An off-centre donor in a parabolic dot and a magnetic field

The confinement has ω_x = 0.1, ω_y = 0.1 and ω_z = 0.1, and B = 1 lies along z. In effective atomic units and without spin, H = ½(p + A)² + 0.005x² + 0.005y² + 0.005(z − 0.5)² − 1/r, with A = (−½y, ½x, 0). Enclose E, the lowest level with L_z = m = −1, in the 3D continuum.

Bounds, including intermediate ones, are rounded outwards (lower ones down, upper ones up). Gaps and percentages come from the printed numbers.

In this sector H = H₀ − 1/r with H₀ = ½p² + 0.13ρ² + 0.005z² − 0.005z − 0.49875, where ρ² = x² + y². Its transverse frequency is 0.5099. Its spectrum in the sector starts at E₀ = 2·0.5099 + 0.5·0.1 − 0.5 ≈ 0.5698.

Dropping the harmonic terms leaves the Coulomb level n = 2, so E ≥ −1/8 − 0.5. By the diamagnetic inequality, 0.455(p + A)² − 1/r ≥ −0.5/0.91. The rest of H is at least 0.0781, so E ≥ −0.4714. The tangent 0.13ρ² ≥ 0.4415 − 0.375/ρ² turns |m| = 1 into 0.5 and n into 1.5, so dropping the well in z, E ≥ −0.2808. Giving 0.21p² to the attraction puts its level n = 2 at −0.125/0.42. Then H₀ − 0.21p² starts at 1.0698·√0.58 − 0.5 ≥ 0.3147. Together, E ≥ 0.0170. From above, the trial function r e^(−λr) with nℓ = 2p has ⟨H⟩ = 0.5λ² − 0.5λ − 0.49875 + 0.7875/λ², and λ = 1.3 gives E ≤ 0.1623.

To prove E ≥ ε, show that H − ε has no negative eigenvalue. For a share t of the kinetic energy, write H − ε = [t(p² + λ²)/2 − 1/r] + W. The bracket is diagonal in the Sturmians, which are Coulomb functions with the common exponent λ and ⟨1/r⟩ = 1. Its entries are tλn − 1, with n = radial nodes + ℓ + 1, so only the first few are negative. If W ≥ 0, then W ≥ WP(PWP)⁻¹PW for any projector P (Aronszajn), and with P on a few Sturmians that leaves a finite matrix. For one function φ, with w = ⟨s, Wφ⟩ on each Sturmian s, the determinant changes sign, so that one negative eigenvalue is lifted, if ⟨φ, Wφ⟩ + Σw²/(tλn − 1) < 0. Sturmians left out of a table have w = 0.

Take t = 0.302, λ = 1.5 and ε = 0.051. Then H₀ − 0.151p² starts at 1.069804·√0.698 − 0.5 ≥ 0.39378. That is at least ε + tλ²/2 = 0.39075, so W ≥ 0. For the single Sturmian φ with nℓ = 2p,
  Wφ = [2.094/r − 1.67475 + 0.13ρ² + 0.005z² − 0.005z]φ.
The table has each operator's element between s and φ at λ = 1. By scaling, w is their sum with the weights −1.67475/1.5 = −1.1165, 0.13/1.5³ ≈ 0.038519, 0.005/1.5³ ≈ 0.0014815 and −0.005/1.5² ≈ −0.0022222, plus 2.094 for s = φ.
s (nℓ) | overlap | ρ² | z² | z | w | tλn − 1 | w²/(tλn − 1)
2p | 2 | 12 | 3 | 0 | 0.3277 | −0.094 | −1.142
3p | −1 | −18 | −9/2 | 0 | 0.4165 | 0.359 | 0.4832
3d | 0 | 0 | 0 | 3 | −0.006667 | 0.359 | 1.2e-4
4p | 0 | 18√10/5 | 9√10/10 | 0 | 0.4427 | 0.812 | 0.2414
4d | 0 | 0 | 0 | −√6/2 | 0.002722 | 0.812 | 9.1e-6
4f | 0 | −8√15/5 | 8√15/5 | 0 | −0.2295 | 0.812 | 0.06486
5p | 0 | −6√5/5 | −3√5/10 | 0 | −0.1044 | 1.265 | 0.008616
5f | 0 | 2√30/5 | −2√30/5 | 0 | 0.08115 | 1.265 | 0.005206
The last column and ⟨φ, Wφ⟩ = 0.3277 add up to −0.011 < 0. That lifts the bracket's only negative entry, so E ≥ 0.051.

Now P takes all Sturmians with n ≤ N. The upper bound is Rayleigh–Ritz's in the same shells, with its own λ, and both are checked in interval arithmetic.
N | functions | λ | t | lower | upper | gap/binding | seconds, given λ
2 | 1 | 1.4 | 0.328 | 0.052 | 0.163 | 0.22 | 0.03
3 | 3 | 1.9 | 0.215 | 0.0597 | 0.111 | 0.10 | 0.04
4 | 6 | 1.5 | 0.295 | 0.0650 | 0.0794 | 0.029 | 0.02
6 | 15 | 1.5 | 0.294 | 0.0679 | 0.0708 | 0.0058 | 0.03
8 | 28 | 2.5 | 0.136 | 0.06929 | 0.06970 | 8.2e-4 | 0.04
11 | 55 | 2.5 | 0.1359 | 0.0694989 | 0.0695168 | 3.6e-5 | 0.09
15 | 105 | 2 | 0.1951 | 0.06950800 | 0.06950832 | 6.4e-7 | 0.2
With E₀ ≈ 0.569803903, the binding energy obeys 0.50029558 ≤ E₀ − E ≤ 0.50029591, and relative gaps use its lower end. The earlier lower bounds fall short of the best upper one by 139% (free atom), 108% (diamagnetic inequality), 70% (tangent), 10% (shared kinetic energy) and 3.7% (one-function projection). For a host like GaN (mass 0.22, permittivity 9.5) the energy unit is 66.3 meV, so this level lies about 33.2 meV below E₀ at 126 T.

Keeping only the lowest angular momenta, at N = 11 and the same λ, with t searched afresh:
max ℓ | its weight in ψ at N = 15 (uncertified) | lower | upper
1 | 0.9555 | 0.0619 | 0.098
2 | 3.9e-4 | 0.0619 | 0.098
3 | 0.0410 | 0.06890 | 0.0726
4 | 6.6e-5 | 0.06890 | 0.0726
5 | 0.0027 | 0.069427 | 0.06989

The best Ritz function's moments (uncertified), with the first trial's in brackets, are ⟨1/r⟩ ≈ 0.568 (0.650), ⟨ρ²⟩ ≈ 3.22 (3.55), ⟨z²⟩ ≈ 1.65 (0.888) and ⟨z⟩ ≈ 0.0555 (0).

Varying a factor on the confining frequencies:
factor | E₀ | binding at least | at most
0.3 | 0.5168 | 0.47097 | 0.47098
0.7 | 0.5448 | 0.48834 | 0.48835
1 | 0.5698 | 0.50029 | 0.50030
1.4 | 0.6085 | 0.51521 | 0.51522

The sector's lowest level of H + gz is concave in g, and its slope is the mean ⟨z⟩. So the chords between lower bounds at ±g and E ≤ 0.06950832 enclose that mean.
g | lower at g | lower at −g | mean ≥ | ≤
0.002 | 0.06959693 | 0.06937441 | 0.044 | 0.067
0.0001 | 0.06951346 | 0.06950216 | 0.051 | 0.062
0.00002 | 0.06950910 | 0.06950665 | 0.039 | 0.084